Raising a 2-RDM bound without knowing the answer: one C–O σ bond and two lone pairs of 1,3-dioxolane

1,3-dioxolane (C₃H₆O₂, SMILES C1COCO1, with its heavy atoms numbered from the left). Bond lengths in Å: C2–O3 1.41. We keep 6 electrons in 6 localized RHF/6-31G* orbitals, and freeze the other 34. Filled in the mean field: 1 = σ(C2–O3), 2 = sp(O3), 3 = p(O3). Empty: 4 = σ*(C2–O3), 5 = outer p(O3), 6 = outer sp(O3). Outer orbitals lie beyond the valence shells.

H = Σ h_pq E_pq + ½ Σ (pq|rs)(E_pq E_rs − δ_qr E_ps), where E_pq = a_p†a_q + b_p†b_q, and a and b annihilate up and down electrons. Our bounds are for this finite model, defined by these rounded integrals, with h_pq = h_qp, (pq|rs) = (qp|rs) = (rs|pq) and all others zero. Repulsion integrals under 15 were replaced by their mean field. All energies are in millihartree.
h11 = −4099, h22 = −4114, h33 = −3805, h44 = −2707, h55 = −2095, h66 = −2158, h12 = −309, h13 = 6, h14 = 719, h16 = −37, h24 = 49, h26 = 795, h35 = 808, h45 = −3, h46 = 45, h56 = −4
(11|11) = 818, (11|22) = 583, (11|33) = 634, (11|44) = 688, (11|55) = 538, (11|66) = 502, (22|22) = 883, (22|33) = 704, (22|44) = 519, (22|55) = 604, (22|66) = 723, (33|33) = 756, (33|44) = 542, (33|55) = 633, (33|66) = 591, (44|44) = 661, (44|55) = 476, (44|66) = 455, (55|55) = 571, (55|66) = 534, (66|66) = 644
(12|12) = 35, (13|13) = 55, (14|14) = 176, (15|15) = 17, (23|23) = 91, (24|24) = 37, (25|25) = 30, (26|26) = 161, (34|34) = 24, (35|35) = 143, (36|36) = 26, (45|45) = 19, (46|46) = 21, (56|56) = 57
(11|12) = 37, (11|14) = −96, (11|24) = −52, (11|26) = −123, (11|35) = −143, (11|46) = −30, (22|12) = 27, (22|14) = −171, (22|24) = 15, (22|26) = −219, (22|35) = −179, (33|12) = 28, (33|14) = −168, (33|16) = 18, (33|26) = −165, (33|35) = −190, (44|12) = 19, (44|14) = −23, (44|24) = −43, (44|26) = −107, (44|35) = −119, (44|46) = −37, (55|12) = 21, (55|14) = −129, (55|26) = −127, (55|35) = −141, (66|12) = 18, (66|14) = −132, (66|24) = 15, (66|26) = −148, (66|35) = −130
(12|14) = −23, (12|24) = −28, (12|46) = 15, (13|23) = 37, (13|34) = −29, (13|45) = 27, (13|56) = 23, (14|26) = 78, (14|35) = 92, (15|34) = 16, (23|25) = −27, (23|34) = −18, (23|45) = 22, (23|56) = 62, (25|36) = 26, (26|35) = 112, (34|45) = −17, (45|56) = 16

We want a good lower bound on the energy E of the lowest singlet, and will compare with a trial state only at the end. The variational 2-RDM (two-electron reduced density matrix) lower bound, or bootstrap, is a semidefinite program. Its unknowns are the one- and two-body moments (expectation values), and it minimizes ⟨H⟩ under conditions that the true state meets. The moments that it finds, the minimizer, need not be those of any state. They can be taken real, and averaged over spin rotations. We start with the sum rules ⟨N⟩ = 6, ⟨E_pq N⟩ = 6⟨E_pq⟩ and ⟨S²⟩ = 0, and with ⟨O†O⟩ ≥ 0 for every O that removes two electrons (the P condition), adds two (Q) or moves one (G). At each step we try further conditions, going on to larger ones, up to a limit, if none gains much. We shortlist them by their results, and from that list keep the cheapest that gains at least nine tenths as much as the best.

For orbital 1, say, α1 = a1†a1, β1 = b1†b1, α1′ = 1 − α1, n1 = E11, m1 = 2 − n1, S1 is its spin, and z1, s1 and d1 project on zero, single and double occupation. Numbers are computed in floating point unless they are called proved. Proved bounds are rounded outwards. Unproved energies and gains can be off by 1 in their last digit, as we round them so that they add up. Working uses the printed numbers, an expectation value given without working uses the unrounded moments, and a 0 may be a small number rounded.

Step 1. P, Q and G give −14317.287. We show a few of the moments, rounded, in units of 10⁻⁵.
moment | meaning | minimizer
n4 | electrons in σ*(C2–O3) | 1979
m1 | holes in σ(C2–O3) | 1919
m3 | holes in p(O3) | 1238
m1n4 | holes in σ(C2–O3) times electrons in σ*(C2–O3) | 3428
m3n5 | holes in p(O3) times electrons in outer p(O3) | 1819
m2n6 | holes in sp(O3) times electrons in outer sp(O3) | 1752
S3·S5 | spin correlation of p(O3) and outer p(O3) | −395
S2·S6 | spin correlation of sp(O3) and outer sp(O3) | −318
S1·S4 | spin correlation of σ(C2–O3) and σ*(C2–O3) | −290
E41² | a pair from σ(C2–O3) to σ*(C2–O3) | −16364
E62E53 | electrons from sp(O3) to outer sp(O3) and from p(O3) to outer p(O3) | −11583
E41E53 | electrons from σ(C2–O3) to σ*(C2–O3) and from p(O3) to outer p(O3) | −10741

Erdahl's T1 condition is ⟨O†O + OO†⟩ ≥ 0 for any sum O of products of three annihilators. The three-body terms cancel. T2 is like T1, but for products of a creator followed by two annihilators. The negative eigenvalues of the whole T1 matrix, over spin orbitals, add up to −4449 in those units, with most weight on products of the orbitals 114 (6%), 256 (6%), 146 (6%) and 134 (6%). Those of T2 add up to −21949, led by 2†14 (4%), 1†26 (4%), 4†26 (3%) and 6†14 (3%).

To find the numbered tests, we scan thousands of simple inequalities at the minimizer, and pick a few that it breaks, favouring short ones with a large estimated gain.

(1) W = 2 S2·S6 + S2·S3 vanishes unless sp(O3) has an unpaired electron. If only orbital 6 has one too, W ≥ −3/2, and if only 3 has, W ≥ −¾. If both have, W is ¾ in the quartet and −¾ ± ½√3 in the doublets. So, rounding down, W ≥ −(13/8) s2.
⟨(13/8) s2 + 2 S2·S6 + S2·S3⟩ = (13/8)(416) + 2(−318) + (−136) = −96, which is impossible.

(2) This tests the amplitude for moving a pair from σ(C2–O3) to σ*(C2–O3) with the T1 operators u = a2a6b6, v = a2a4b4 and w = a1b1a2, writing (u,v) for ⟨u†v + vu†⟩.
(u,u) = ⟨α2α6β6 + α2′α6′β6′⟩ = ⟨½ m2 + d6 − ½ m2n6⟩ = ½(1143) + 297 − ½(1752) = −7.5, which is already impossible
(v,v) = ⟨α2α4β4 + α2′α4′β4′⟩ = ⟨½ m2 + d4 − ½ m2n4⟩ = ½(1143) + 804 − ½(837) = 957
(w,w) = ⟨α1β1α2 + α1′β1′α2′⟩ = ⟨1 − m1 − ½ m2 + z1 + ½ m1m2⟩ = 100000 − 1919 − ½(1143) + 719 + ½(776) = 98616.5
(u,v) = ⟨a6†b6†b4a4⟩ = ⟨½ E64²⟩ = ½(132) = 66
(u,w) = ⟨a6†b6†b1a1⟩ = ⟨½ E61²⟩ = ½(2521) = 1260.5
(v,w) = ⟨a4†b4†b1a1⟩ = ⟨½ E41²⟩ = ½(−16364) = −8182
For O = 20u − 9v − w, (O,O) = 400(−7.5) + 81(957) + 98616.5 − 360(66) − 40(1260.5) + 18(−8182) = −48322.5, which is impossible.

(3) An odd number of electrons in p(O3), outer p(O3) and outer sp(O3) leaves a net spin. With Y = m3 − n5 + n6 − 1 and T = 2 S2 + S3 + S5 + S6, Y + 2Tz is odd, so its square is at least 1, and averaging over rotations gives 3Y² + 4T² ≥ 3.
⟨Y²⟩ = ⟨1 − m3 + 3 n5 − n6 + 2 z3 + 2 d5 + 2 d6 − 2 m3n5 + 2 m3n6 − 2 n5n6⟩ = 100000 − 1238 + 3(1212) − 1110 + 2(293) + 2(310) + 2(297) − 2(1819) + 2(612) − 2(670) = 99334
⟨T²⟩ = ⟨3 s2 + ¾ s3 + ¾ s5 + ¾ s6 + 4 S2·S3 + 4 S2·S5 + 4 S2·S6 + 2 S3·S5 + 2 S3·S6 + 2 S5·S6⟩ = 3(416) + ¾(652) + ¾(592) + ¾(517) + 4(−136) + 4(121) + 4(−318) + 2(−395) + 2(80) + 2(−139) ≈ 329
⟨3Y² + 4T² − 3⟩ = 3(99334) + 4(329) − 300000 = −682, which is impossible.

Braces limit O to some orbitals. Three sets in braces give the orbitals for each of O's three factors. Doublet or quartet limits O to that spin.
A condition's cost is its number of Lagrange multipliers: one for an equation or inequality, and r(r + 1)/2 for each spin block with r rows, which makes 2034 for P, Q and G. Its least eigenvalue is that of its matrix at the current minimizer, in the moments' units, with a row for each distinct product of operators. Its gain is the rise in the bound when we add it and solve again.
To search for good orbitals for a type of condition, we estimate the gains of many choices, solve with up to three of the most promising, and list the best. Other candidates may just take the orbitals of a numbered test. In all we solve with 15 conditions, and list 8.
condition | cost | least eigenvalue | gain
(1) alone | 1 | – | 0.051
(3) alone | 1 | – | 0.019
T2 on {1,4} | 39 | −9.3 | 0.005
doublet T1 on {4}{1,2,6}{1,2,4,6} | 78 | −121 | 0.384
doublet T2 on {2,4}†{1,4}{2,4} | 105 | −118 | 0.201
(1) for every choice of orbitals | 120 | – | 0.082
quartet T2 on {1,2,6}†{1,4,6}{2,4,6} | 171 | −117 | 0.348
T1 on {1,2,4,6} | 220 | −173 | 0.822
We keep T1 on {1,2,4,6}, and the bound rises to −14316.465.

Step 2. From here on we mostly pick moments that have changed a lot, or that a test below depends on.
moment | meaning | last minimizer | minimizer
m1n6 | holes in σ(C2–O3) times electrons in outer sp(O3) | 729 | 343
n4n5 | electrons in σ*(C2–O3) times electrons in outer p(O3) | 642 | 502
S3·S6 | spin correlation of p(O3) and outer sp(O3) | 80 | 127
S4·S6 | spin correlation of σ*(C2–O3) and outer sp(O3) | 92 | 18
E43² | a pair from p(O3) to σ*(C2–O3) | −1653 | −2578

The negative eigenvalues of T1 add up to −2192, led by 236 (10%), 145 (10%), 134 (7%) and 256 (6%). Those of T2 add up to −9184, led by 2†14 (3%), 4†14 (3%), 1†14 (3%) and 1†26 (3%).

(4) This tests the spins and occupations of sp(O3), p(O3) and outer sp(O3) with the T1 operators u = a2b3a6 and v = a2a3b6.
(u,u) = ⟨α2β3α6 + α2′β3′α6′⟩ = ⟨½ n6 + ¼ m2m3 − ¼ m2n6 − ¼ m3n6 − ⅓ S2·S3 + ⅓ S2·S6 − ⅓ S3·S6⟩ = ½(1066) + ¼(494) − ¼(1576) − ¼(621) − ⅓(−143) + ⅓(−356) − ⅓(127) ≈ −6.1, which is already impossible
(v,v) = ⟨α2α3β6 + α2′α3′β6′⟩ = ⟨½ n6 + ¼ m2m3 − ¼ m2n6 − ¼ m3n6 + ⅓ S2·S3 − ⅓ S2·S6 − ⅓ S3·S6⟩ = ½(1066) + ¼(494) − ¼(1576) − ¼(621) + ⅓(−143) − ⅓(−356) − ⅓(127) ≈ 136
(u,v) = ⟨−a3†b6†b3a6⟩ = ⟨⅔ S3·S6⟩ = ⅔(127) ≈ 85
For O = 2u − v, (O,O) = 4(−6.1) + 136 − 4(85) ≈ −228, which is impossible.

(5) An odd number of electrons in σ(C2–O3), σ*(C2–O3) and outer p(O3) leaves a net spin. With Y = m1 − n4 − n5 + 1 and T = S1 + S4 + S5, Y + 2Tz is odd, so 3Y² + 4T² ≥ 3.
⟨Y²⟩ = ⟨1 + 3 m1 − n4 − n5 + 2 z1 + 2 d4 + 2 d5 − 2 m1n4 − 2 m1n5 + 2 n4n5⟩ = 100000 + 3(1878) − 1971 − 1200 + 2(708) + 2(762) + 2(300) − 2(3289) − 2(586) + 2(502) = 99257
⟨T²⟩ = ⟨¾ s1 + ¾ s4 + ¾ s5 + 2 S1·S4 + 2 S1·S5 + 2 S4·S5⟩ = ¾(463) + ¾(447) + ¾(600) + 2(−325) + 2(70) + 2(−80) = 462.5
⟨3Y² + 4T² − 3⟩ = 3(99257) + 4(462.5) − 300000 = −379, which is impossible.

T2′ extends T2 by letting each of its two squares add its own single annihilators, on any of the same orbitals, to O. We can ask that a few orbitals have a positive reduced density matrix, with only the electron numbers and spins that the other orbitals can complete. Its higher moments are new unknowns, shared with any other condition on those orbitals. A density matrix has a row for each allowed state. Higher moments are chosen to make the least eigenvalue as large as possible, even where kept conditions share them.
We solve with 31 conditions, and list 12. From a long list like this one we also drop some at random, but never the best of all.
condition | cost | least eigenvalue | gain
doublet T1 on {4}{1,2,6}{1,2,4,6} | 78 | 2.8 | 0.000
density matrix of {2,3,6} | 105 | −3.6 | 0.064
density matrix of {1,4,5} | 105 | −1.4 | 0.034
density matrices of all pairs | 225 | −0.97 | 0.000
quartet T2 on {1,3,4,5} | 300 | −78 | 0.212
doublet T2 on {1,2,4,6}†{1,4}{1,2,4} | 528 | −54 | 0.076
T2′ on {1,2,4} | 606 | −48 | 0.065
T2 on {1,2,4,6}†{2,6}{3,5} | 664 | −60 | 0.202
T1 on {1,2,3,4,5} | 875 | −94 | 0.248
T2 on {1,2,4,6} | 2380 | −64 | 0.227
all of T1 | 2695 | −108 | 0.857
T2 on {1,2,4,6}†{1,3,4}{2,4,5} | 2874 | −75 | 0.239
The last addition has cut the gain of doublet T1 on {4}{1,2,6}{1,2,4,6} from 0.384 to 0.000. We keep all of T1, and the bound rises to −14315.608.

Step 3. The unit is now 10⁻⁴.
moment | meaning | last minimizer | minimizer
m1n5 | holes in σ(C2–O3) times electrons in outer p(O3) | 59 | 35
m3n6 | holes in p(O3) times electrons in outer sp(O3) | 62 | 43
S1·S2 | spin correlation of σ(C2–O3) and sp(O3) | 3 | −2
E53² | a pair from p(O3) to outer p(O3) | −953 | −976
E61E42 | electrons from σ(C2–O3) to outer sp(O3) and from sp(O3) to σ*(C2–O3) | 572 | 442

The negative eigenvalues of T2 add up to −64, led by 1†14 (7%), 4†14 (5%), 2†26 (4%) and 5†26 (3%).

We solve with 6 conditions, and list 4.
condition | cost | least eigenvalue | gain
T2 on {1,2,3} | 423 | 17 | 0.000
density matrices of {1,2,4,6} and {2,3,5,6} | 1720 | −0.07 | 0.232
T2′ on {1,2,3,4,5,6}†{3,5,6}{1,2,5,6} | 10263 | −1.2 | 0.070
all of T2 | 27531 | −2.5 | 0.615
We keep all of T2, and the bound rises to −14314.993.

We stop here, as the conditions have grown too costly.

How much is still missing? The bound has risen by 2.294, while the sum of T2's negative eigenvalues, in units of 10⁻⁴, has gone from −2195 to 0. But that sum can't see what T2 itself misses, so a small one doesn't mean a small gap. To know, we need an upper bound.
A configuration lists the number of electrons in each orbital. The upper bound comes from a trial state, here the lowest singlet eigenvector, at −14314.926. Its main configurations, with their weights rounded down, are 222000 97.9%, 022200 0.63%, 211011 0.33%, 121110 0.28%, 220020 0.22%, 202002 0.22%. So the gap was 2.361 and is now 0.067, with 97% of it closed.

These three additions cost 30446. Leaving out each addition in turn would lose 0.000, 0.000 and 0.615. So all of T1, for one, could now be dropped. For comparison, P, Q and G would leave 0.682 with all of T1 at a cost of 2695, or 0.067 with all of T2′ at a cost of 30201.

For the conditions that we kept, the Lagrange multipliers write H as a constant plus terms with nonnegative expectation values (a sum-of-squares certificate, too long to print). Rounding them and the trial state, checking in exact arithmetic and rounding the result outwards proves −14314.994 ≤ E ≤ −14314.926.
Evaluating the certificate in the trial state shows where the remaining gap is, rounded so as to add up: 0.038 in G, 0.001 in all of T1 and 0.028 in all of T2. The other conditions have under 0.001 each.